A one-dimensional mixture of two Bose gases and one Fermi gas with contact repulsion

Spinless particles fill an infinite line, with ħ = 1, total density 1 and pair potentials λc δ(x − x′). We bound the ground-state energy per particle, E, at λ = 0.05, 0.2, 0.5 and 2.

Species | Density | Mass | c with A | c with B | c with C
A (boson) | 0.2 | 1 | 2 | 2 | 1
B (boson) | 0.1 | 1 | 2 | 4 | 1
C (fermion) | 0.7 | 1 | 1 | 1 | –

Bounds on E and e(γ) are rounded outwards (lower ones down, upper ones up). Gaps come from the printed numbers.

A Lieb–Liniger gas of density n, inverse mass μ and coupling g has the energy density μn³e(γ)/2, with γ = g/(μn). Here e rises from γ at weak coupling to π²/3, and is enclosed from its integral equation, at the unrounded γ. The lowest state of any symmetry is bosonic, so this is a lower bound for any set of species that share μ and g. Split H into such pieces, where the μ's of those that hold a species add to at most its 1/mass, and the g's of those that hold a pair to at most its λc. The pieces' energies add to a lower bound. Like fermions never meet, so their coupling counts as ∞.

λ | Piece | n | μ | g | γ | e(γ) ≥ | Energy
0.05 | ABC | 1 | 0.0082 | 0.05 | 6.10 | 1.9316 | 0.00792
0.05 | AB | 0.3 | 0.69 | 0.05 | 0.242 | 0.19492 | 0.00182
0.05 | B | 0.1 | 0.3018 | 0.1 | 3.31 | 1.4311 | 0.00022
0.05 | C | 0.7 | 0.9918 | ∞ | ∞ | 3.2898 | 0.55957
So E ≥ 0.5695.
0.2 | ABC | 1 | 0.033 | 0.2 | 6.06 | 1.9267 | 0.03179
0.2 | AB | 0.3 | 0.88 | 0.2 | 0.758 | 0.51435 | 0.00611
0.2 | B | 0.1 | 0.087 | 0.4 | 46.0 | 3.0218 | 0.00013
0.2 | C | 0.7 | 0.967 | ∞ | ∞ | 3.2898 | 0.54558
So E ≥ 0.5836.
0.5 | ABC | 1 | 0.082 | 0.5 | 6.10 | 1.931 | 0.0792
0.5 | AB | 0.3 | 0.918 | 0.5 | 1.82 | 0.9843 | 0.0122
0.5 | C | 0.7 | 0.918 | ∞ | ∞ | 3.289 | 0.5178
So E ≥ 0.609. Unused coupling: BB 1.
2 | ABC | 1 | 0.31 | 2 | 6.45 | 1.9772 | 0.3065
2 | AB | 0.3 | 0.69 | 2 | 9.66 | 2.2862 | 0.0213
2 | C | 0.7 | 0.69 | ∞ | ∞ | 3.2898 | 0.3893
So E ≥ 0.717. Unused coupling: BB 4.

From above, a group of species shares one Lieb–Liniger wavefunction, with μ averaged over its particles and g over its pairs. Groups that overlap are independent, and add the mean field λc n n′ for each two of their species.

λ | Group | n | μ | g | γ | e(γ) ≤ | Energy
0.05 | AB | 0.3 | 1 | 1/9 | 0.370 | 0.2836 | 0.00383
0.05 | C | 0.7 | 1 | ∞ | ∞ | 3.290 | 0.56424
Mean field adds 0.01050, so E ≤ 0.5786.
0.2 | AB | 0.3 | 1 | 4/9 | 1.48 | 0.8548 | 0.01154
0.2 | C | 0.7 | 1 | ∞ | ∞ | 3.290 | 0.56424
Mean field adds 0.04200, so E ≤ 0.6178.
0.5 | AB | 0.3 | 1 | 10/9 | 3.70 | 1.522 | 0.0205
0.5 | C | 0.7 | 1 | ∞ | ∞ | 3.290 | 0.5642
Mean field adds 0.1050, so E ≤ 0.690.
2 | AB | 0.3 | 1 | 40/9 | 14.8 | 2.565 | 0.0346
2 | C | 0.7 | 1 | ∞ | ∞ | 3.290 | 0.5642
Mean field adds 0.4200, so E ≤ 1.019.

Method | λ = 0.05 | λ = 0.2 | λ = 0.5 | λ = 2
E ≥, pieces of one species (0.02 s per λ) | 0.5662 | 0.5694 | 0.572 | 0.576
E ≥, pieces of up to two species (0.05 s) | 0.5682 | 0.5783 | 0.596 | 0.665
E ≥, pieces of up to three species (0.07 s) | 0.5695 | 0.5836 | 0.609 | 0.717
E ≤, all independent | 0.5788 | 0.6195 | 0.698 | 1.077
E ≤, one group | 1.6450 | 1.6450 | 1.645 | 1.645
E ≤, all apart | 0.7295 | 0.8864 | 1.048 | 1.345
E ≤, best grouping | 0.5786 | 0.6178 | 0.690 | 1.019
best gap/upper bound | 1.6% | 5.5% | 12% | 30%